Is the CCSD density matrix that of any state? SnF⁺ at 3.8 Å, (10e, 8o)

The bond is stretched from 1.90 to 3.8 Å. H is the Coulomb Hamiltonian of 10 electrons in the 8 natural orbitals of a ¹A₁ CASSCF/def2-SVP (core potential on Sn) solution, with 10 inner orbitals (5 a₁, 1 a₂, 2 b₁, 2 b₂) kept full. This finite model is defined by its integrals in double precision, and its lower bounds say nothing about the continuum.

Orbitals (C2v labels; main atomic weights; outer means beyond the valence shells):
1 (a₁): σ; Sn 5s 64%, F 2s 32%
2 (a₁): σ*; F 2s 66%, Sn 5s 32%
3 (b₁), 4 (b₂): F 2pπ
5 (a₁): σ; F 2p 53%, Sn 5p 46%
6 (a₁): σ*; Sn 5p 52%, F 2p 47%
7 (b₁), 8 (b₂): outer F pπ

The determinant Φ with occupations |22222000⟩ lies at −312.1608 hartree. E is H's lowest singlet eigenvalue, in millihartree (mEh) from there, and −E will be called the correlation energy. Which positivity conditions do the CCSD moments break, and does that take the CCSD energy below E?

Energy bounds are rounded outwards (lower ones down, upper ones up), and the Hartree–Fock, MP2, CCSD and CCSD(T) energies towards E. The bounds' gaps, and the percentages that follow, come from the printed numbers.

⟨H⟩ is linear in the one- and two-electron density matrices (the moments), so its minimum under conditions that every state obeys is a lower bound, here certified in interval arithmetic. The minimizing moments are called the optimum. With annihilators a, occupations n = a†a and their total N, ⟨B†B⟩ ≥ 0 for any linear combination B of monomials aa (D), a†a† (Q) or a†a (G). For aaa (T1) or a†aa (T2), the three-electron terms cancel in ⟨B†B + BB†⟩ ≥ 0. The moments are spin-invariant, and obey the sum rules ⟨X(N − 10)⟩ = ⟨XS_z⟩ = 0 for X = 1 or a†a.

Full CI (328 ¹A₁ functions) gives a state Ψ with the leading weights |22222000⟩ 0.605, |22220200⟩ 0.384, |22112011⟩ 0.0028, |22110211⟩ 0.0020, |22022020⟩ 0.0015, |22202002⟩ 0.0015. Ψ proves E ≤ −240.334 and is numerically exact, so a lower bound's gap to that is its own slack. MP2, CCSD (iterated from the CISD amplitudes) and CCSD(T) are floating-point values for the same H, on the restricted Hartree–Fock solution that Φ relaxes to. Its HOMO–LUMO gap is 0.20 hartree. In mEh from Φ, it lies at −20.202, MP2 at −211.785, CCSD at −238.555 and CCSD(T) at −255.062.

The CCSD moments are symmetrized matrix elements between its left (Λ) and right states. They obey the sum rules and give its energy, but since the two states differ, squares need not be positive. Like the optima, they are uncertified. In this selection, n with no arrow counts both spins.
rounded mean of | Ψ | CCSD | DQG+T1+T2 | DQG
n₁, n₂ | 2.000 | 2.000 | 2.000 | 1.999
n₃, n₄ | 1.990 | 1.990 | 1.989 | 1.978
n₅ | 1.222 | 1.189 | 1.223 | 1.238
n₆ | 0.778 | 0.812 | 0.778 | 0.784
n₇, n₈ | 0.011 | 0.010 | 0.011 | 0.012
a†₆↑a†₆↓a₅↓a₅↑ | −0.487 | −0.491 | −0.487 | −0.475
a†₇↑a†₇↓a₃↓a₃↑ | −0.050 | −0.050 | −0.051 | −0.055
a†₆↑a†₆↓a₂↓a₂↑ | −0.007 | −0.006 | −0.007 | −0.011

An eigenvalue is the least value of a condition's mean square over B with coefficients of norm 1. For the CCSD moments:
condition | eigenvalue | its operator B
D | −0.0012 | 0.57 a₆↓a₅↑ − 0.57 a₆↑a₅↓ − 0.44 a₆↓a₆↑ − 0.39 a₅↓a₅↑ + …
Q | −0.0013 | 0.57 a†₅↑a†₆↓ − 0.57 a†₅↓a†₆↑ + 0.43 a†₅↑a†₅↓ + 0.39 a†₆↑a†₆↓ + …
G | −0.0027 | 0.38 a†₅↑a₆↑ + 0.38 a†₅↓a₆↓ + 0.35 a†₃↑a₇↑ + 0.35 a†₃↓a₇↓ + 0.35 a†₄↑a₈↑ + …
T1 | −0.0015 | 0.63 a₇↑a₆↓a₅↑ − 0.55 a₇↑a₆↑a₅↓ + 0.31 a₇↑a₅↓a₅↑ + 0.29 a₇↑a₆↓a₆↑ + 0.23 a₆↓a₆↑a₃↑ + …
T2 | −0.0043 | 0.61 a†₅↓a₆↓a₆↑ − 0.44 n₆↓a₅↑ − 0.40 n₆↑a₅↑ + 0.39 n₅↓a₅↑ − 0.14 n₇↓a₅↑ + …

CCSD violates D, for example on orbitals 5 [σ] and 6 [σ*]. Take B₁ = a₅↓a₅↑, B₂ = a₆↓a₆↑ and B₃ = a₆↓a₅↑.
rounded mean of | Ψ | CCSD
B₁†B₁ = n₅↑n₅↓ | 0.6108 | 0.5941
B₂†B₂ = n₆↑n₆↓ | 0.3886 | 0.4055
B₃†B₃ = n₅↑n₆↓ | 0.0004 | 0.0002
B₁†B₂ = a†₅↑a†₅↓a₆↓a₆↑ | −0.4870 | −0.4909
B₁†B₃ = n₅↑a†₅↓a₆↓ | 0.0002 | 0.0150
B₂†B₃ = n₆↓a†₆↑a₅↑ | −0.0002 | −0.0116
For B = 5B₁ + 6B₂ − 9B₃, the last column gives ⟨B†B⟩ = 25×0.5941 + 36×0.4055 + 81×0.0002 − 60×0.4909 − 90×0.0150 + 108×0.0116 = −0.0845, against 0.0756 in Ψ.

CCSD violates Q, for example on orbitals 5 [σ] and 6 [σ*]. Take B₁ = a†₆↑a†₆↓ and B₂ = a†₅↑a†₆↓.
rounded mean of | Ψ | CCSD
B₁†B₁ = (1−n₆↑)(1−n₆↓) = 1 − n₆↑ − n₆↓ + n₆↑n₆↓ | 0.61063 | 0.59399
B₂†B₂ = (1−n₅↑)(1−n₆↓) = 1 − n₅↑ − n₆↓ + n₅↑n₆↓ | 0.00026 | 0.00008
B₁†B₂ = −(1 − n₆↓)a†₅↑a₆↑ | −0.00025 | −0.01502
In the last column the cross term's size exceeds the Cauchy–Schwarz limit √(0.59399×0.00008) = 0.00689. For B = B₁ + 26B₂, ⟨B†B⟩ = 0.59399 + 676×0.00008 − 52×0.01502 = −0.13297, against 0.77339 in Ψ.

CCSD violates G, for example on orbitals 5 [σ] and 6 [σ*]. Take B₁ = a†₆↑a₅↓, B₂ = a†₅↑a₆↓ and B₃ = a†₅↑a₅↓.
rounded mean of | Ψ | CCSD
B₁†B₁ = n₅↓(1−n₆↑) = n₅↓ − n₅↓n₆↑ | 0.61077 | 0.59414
B₂†B₂ = (1−n₅↑)n₆↓ = n₆↓ − n₅↑n₆↓ | 0.38856 | 0.40559
B₃†B₃ = (1−n₅↑)n₅↓ = n₅↓ − n₅↑n₅↓ | 0.00040 | 0.00024
B₁†B₂ = a†₅↓a₆↑a†₅↑a₆↓ = −a†₅↑a†₅↓a₆↓a₆↑ | 0.48700 | 0.49087
B₁†B₃ = −n₅↓a†₅↑a₆↑ | −0.00025 | −0.01502
B₂†B₃ = (1 − n₅↑)a†₆↓a₅↓ | −0.00025 | −0.01163
For B = 5B₁ − 6B₂ + 9B₃, the last column gives ⟨B†B⟩ = 25×0.59414 + 36×0.40559 + 81×0.00024 − 60×0.49087 − 90×0.01502 + 108×0.01163 = −0.07378, against 0.07431 in Ψ.

CCSD violates T1, for example on orbitals 1, 5 [σ] and 6 [σ*]. Take B₁ = a₅↓a₅↑a₁↑, B₂ = a₆↓a₆↑a₁↑ and B₃ = a₆↑a₅↓a₁↑ (braces are anticommutators).
rounded mean of | Ψ | CCSD
{B₁†, B₁} = n₁↑n₅↑n₅↓ + (1−n₁↑)(1−n₅↑)(1−n₅↓) = 1 − n₁↑ − n₅↑ − n₅↓ + n₁↑n₅↑ + n₁↑n₅↓ + n₅↑n₅↓ | 0.6107 | 0.5940
{B₂†, B₂} = n₁↑n₆↑n₆↓ + (1−n₁↑)(1−n₆↑)(1−n₆↓) | 0.3885 | 0.4056
{B₃†, B₃} = n₁↑n₅↓n₆↑ + (1−n₁↑)(1−n₅↓)(1−n₆↑) | 0.0004 | 0.0002
{B₁†, B₂} = [n₁↑ + (1−n₁↑)]a†₅↑a†₅↓a₆↓a₆↑ = a†₅↑a†₅↓a₆↓a₆↑ | −0.4870 | −0.4909
{B₁†, B₃} = −[n₁↑n₅↓ − (1−n₁↑)(1−n₅↓)]a†₅↑a₆↑ = (1 − n₁↑ − n₅↓)a†₅↑a₆↑ | −0.0002 | −0.0150
{B₂†, B₃} = −[n₁↑n₆↑ − (1−n₁↑)(1−n₆↑)]a†₆↓a₅↓ = (1 − n₁↑ − n₆↑)a†₆↓a₅↓ | 0.0002 | 0.0116
For B = 5B₁ + 6B₂ + 9B₃, the last column gives ⟨B†B + BB†⟩ = 25×0.5940 + 36×0.4056 + 81×0.0002 − 60×0.4909 − 90×0.0150 + 108×0.0116 = −0.0834, against 0.0695 in Ψ.

CCSD violates T2, for example on orbitals 5 [σ] and 6 [σ*]. Take B₁ = a†₅↓a₆↓a₆↑ and B₂ = a†₅↓a₆↓a₅↑.
rounded mean of | Ψ | CCSD
{B₁†, B₁} = (1−n₅↓)n₆↑n₆↓ + n₅↓(1−n₆↑)(1−n₆↓) = n₅↓ − n₅↓n₆↑ − n₅↓n₆↓ + n₆↑n₆↓ | 0.9991 | 0.9994
{B₂†, B₂} = n₅↑(1−n₅↓)n₆↓ + (1−n₅↑)n₅↓(1−n₆↓) | 0.0005 | 0.0002
{B₁†, B₂} = [(1−n₅↓)n₆↓ − n₅↓(1−n₆↓)]a†₆↑a₅↑ = −(n₅↓ − n₆↓)a†₆↑a₅↑ | −0.0005 | −0.0267
In the last column the cross term's size exceeds the Cauchy–Schwarz limit √(0.9994×0.0002) = 0.0141. For B = B₁ + 25B₂, ⟨B†B + BB†⟩ = 0.9994 + 625×0.0002 − 50×0.0267 = −0.2106, against 1.2866 in Ψ.

The lower bounds L are:
conditions | L | gap over −E | seconds
DQ | −668.860 | 178% | 0.08
DQG | −244.280 | 1.6% | 0.2
DQG+T1 | −242.152 | 0.76% | 0.3
DQG+T1+T2 | −240.421 | 0.036% | 1.9
Each comes with an identity ⟨H⟩ − L = a sum of squares, which holds for any moments that obey the sum rules. Split by condition, the certificates found give, in mEh:
certificate | moments | D | Q | G | T1 | T2 | rounding | ⟨H⟩ − L
DQ | Ψ | 135.643 | 292.881 | – | – | – | 0.002 | 428.526
DQ | CCSD | 134.417 | 295.888 | – | – | – | 0.000 | 430.305
DQG | Ψ | 1.176 | 1.089 | 1.680 | – | – | 0.001 | 3.946
DQG | CCSD | 1.237 | 1.113 | 3.375 | – | – | 0.000 | 5.725
DQG+T1 | Ψ | 0.057 | 0.187 | 0.629 | 0.943 | – | 0.002 | 1.818
DQG+T1 | CCSD | 0.029 | 0.362 | 2.382 | 0.823 | – | 0.001 | 3.597
DQG+T1+T2 | Ψ | 0.000 | 0.001 | 0.020 | 0.018 | 0.047 | 0.001 | 0.087
DQG+T1+T2 | CCSD | 0.000 | 0.015 | 0.227 | 0.067 | 1.557 | 0.000 | 1.866

CCSD is at least 1.779 mEh above E (about 0.74% of −E), although no state has its moments. DQG already shows that CCSD(T) is below E, and DQG+T1+T2 puts it at least 14.641 mEh below (about 6.1% of −E). MP2 is at least 28.549 mEh above E (about 12% of −E).